Bounds from closed walks for the Hubbard model on the honeycomb lattice at n = 1

Spin-½ electrons move on an infinite two-dimensional lattice with sites A and B in each cell. Each cell's bonds, with the far end's cell offset in brackets, are A–B, B–A(1,0), B–A(0,1). Each site has three bonds.

  H = −Σ_bonds t T_ij + Σ_sites U d_i,

with T_ij = Σ_σ (c†_iσ c_jσ + h.c.), n_i = n_i↑ + n_i↓ and d_i = n_i↑ n_i↓. Here t = 1 and U = 16. There is n = 1 electron per site, and e is the ground-state energy per site. What do closed walks prove about e and ⟨d⟩?

Bounds are rounded outwards (lower ones down, upper ones up). Gaps come from the printed bounds, as does the percentage after “at least”, which is rounded down.

The Langer–Mattis bound. The lattice is bipartite, with A on one side and B on the other, so averaging over particle–hole conjugation makes every ⟨n_iσ⟩ = ½. Then b_iσ = (2n_i,−σ − 1)c_iσ has {b, b†} = 1 and ⟨{c, b†}⟩ = 0, so c and b obey Pauli's principle as two orbitals would. Since d = (c†b + b†c)/4 + n_σ/2, H is quadratic in them apart from U/4 per site, and a level ε of the hopping matrix gives the block [[ε, 2], [2, 0]] for each spin. Filling the negative levels gives
  e ≥ 4 − avg √(ε² + 16),
where avg is the mean over that matrix's spectrum. The Fermi sea in a staggered magnetic field ±Δ has ⟨d_i⟩ = ¼ − m_i², m_i being its staggered shift of ⟨n_i↑⟩. With |U|m² ≥ 2Δm − Δ²/|U|,
  e ≤ 4 + Δ²/16 − avg √(ε² + Δ²).

At wave vector k the levels solve ε² − 3 − 2 cos k₁ − 2 cos k₂ − 2 cos(k₁ − k₂) = 0. Let w count the walks of j steps to each site. Then Σw², averaged over the start, is M_2j = avg ε^2j.
  From A (and likewise B), by j:
    1: 1 on B(−1,0), B(0,−1), B. Σw² = 3.
    2: 3 on A; 1 on A(−1,0), A(−1,1), A(0,−1), A(0,1), A(1,−1), A(1,0). Σw² = 15.
    3: 5 on B(−1,0), B(0,−1), B; 2 on B(−1,−1), B(−1,1), B(1,−1); 1 on B(−2,0), B(−2,1), B(0,−2), B(0,1), B(1,−2), B(1,0). Σw² = 93.
    4: 15 on A; 8 on A(−1,0), A(−1,1), A(0,−1), A(0,1), A(1,−1), A(1,0); 2 on A(−2,1), A(−1,−1), A(−1,2), A(1,−2), A(1,1), A(2,−1); 1 on A(−2,0), A(−2,2), A(0,−2), A(0,2), A(2,−2), A(2,0). Σw² = 639.
    5: 31 on 3 sites; 18 on 3 sites; 11 on 6 sites; 3 on 6 sites; 2 on 3 sites; 1 on 6 sites. Σw² = 4653.
    6: 93 on A; 60 on 6 sites; 24 on 6 sites; 15 on 6 sites; 3 on 12 sites; 1 on 6 sites. Σw² = 35169.
So M_2 = 3, M_4 = 15, M_6 = 93, M_8 = 639, M_10 = 4653 and M_12 = 35169.

In x = ε², the square root has negative even derivatives and positive odd ones. So Gauss's quadrature overestimates its mean, and Radau's, with an extra node at x = 0, underestimates it.
  One Gauss node, at M_2: e ≥ 4 − √(3 + 16) ≥ −0.3589.
  One Radau node, at M_4/M_2 = 5 with weight M_2²/M_4 = 0.6, and Δ = 7.8: 4 + 3.8025 − (0.4) × 7.8 − (0.6)√(5 + 60.84) gives e ≤ −0.1860.
More nodes are zeros of the orthogonal polynomials P_(j+1) = εP_j − a_j P_(j−1), with a_j = 3, 2, 3, 5/3, 44/15, 393/220. Each sum is of weight × square root, and its bound is certified from unrounded values.
  Gauss, to M_6: x² − 8x + 9 = 0 at 1.35425 and 6.64575; 0.68898 × 4.16584 + 0.31102 × 4.75876 ≈ 4.35025, so e ≥ −0.3503.
  Radau, to M_8, Δ = 7.8: 3x² − 29x + 52 = 0 at 2.37818 and 7.28849; 0.19231 × 7.80000 + 0.58792 × 7.95099 + 0.21977 × 8.25400 ≈ 7.98855, so e ≤ −0.1860.
  Gauss, to M_10: 5x³ − 63x² + 204x − 132 = 0 at 0.85976, 3.93308 and 7.80715; 0.49109 × 4.10606 + 0.36018 × 4.46465 + 0.14873 × 4.87926 ≈ 4.35021, so e ≥ −0.3503.
  Radau, to M_12, Δ = 7.8: 44x³ − 633x² + 2555x − 2524 = 0 at 1.46616, 4.84523 and 8.07498; 0.10381 × 7.80000 + 0.50615 × 7.89343 + 0.27609 × 8.10464 + 0.11395 × 8.30150 ≈ 7.98854, so e ≤ −0.1860.
Walks of 16, 24 or 32 steps give −0.3503 ≤ e ≤ −0.1860, in <0.1 s. By Radau's rule the lower formula is at most −0.3502.

Anderson's bound instead spreads one cell of H − μN over equivalent terms of an operator h on the sites A01 B01 A02 B10 A11 B11, numbered from 1, and takes its lowest level over all particle numbers. Sites are named by position, so B10 is site B of cell (1,0). The best weights, at μ = 8.41, round to
  h = −1.95(T_12 + T_23 + T_45 + T_56)/4 − 1.05 T_25 + 1.74(d_1 + d_3 + d_4 + d_6)/4 + 30.26(d_2 + d_5)/2 − 1.41(n_1 + n_3 + n_4 + n_6)/4 − 15.41(n_2 + n_5)/2.
With 0, 1, 2, … electrons the lowest levels are about 0.00, −8.81, −15.83, −16.27, −16.73, −17.04, −17.365, −17.31, −17.27, −17.08, −16.91, −10.17, −1.64. The proved minimum gives e ≥ [−17.3652 + 8.41 × 2]/2 = −0.2726.
Below, U varies, and the best bounds' gap is relative to |upper bound|.
U | Langer–Mattis | cluster | upper bound | gap
4 | −0.9101 | −0.9617 | −0.6739 | 35%
8 | −0.6081 | −0.5579 | −0.3637 | 53%
16 | −0.3503 | −0.2726 | −0.1860 | 47%
32 | −0.1841 | −0.1315 | −0.0935 | 41%
64 | −0.0933 | −0.0643 | −0.0468 | 37%
The cluster is better at U = 8, 16, 32 and 64. At large U the two formulas tend to −6/|U| and −3/|U|.

At U = 16, a matrix-product state of bond dimension 120 on independent strips improves the upper bound to −0.2082, so at least 13% of the gap between the two 32-step bounds lies on the upper side. Thus −0.2726 ≤ e ≤ −0.2082. The lower bound comes from the cluster, as worked above. Since e is concave in U with slope ⟨d⟩, the chord to U = 32 gives ⟨d⟩ ≥ (−0.1315 + 0.2082)/16 ≥ 0.004, and that to U = 8 gives ⟨d⟩ ≤ (−0.2082 + 0.5579)/8 ≤ 0.044. Uncertified, the lower formula's slope is 0.019, and the best trial state has 0.012.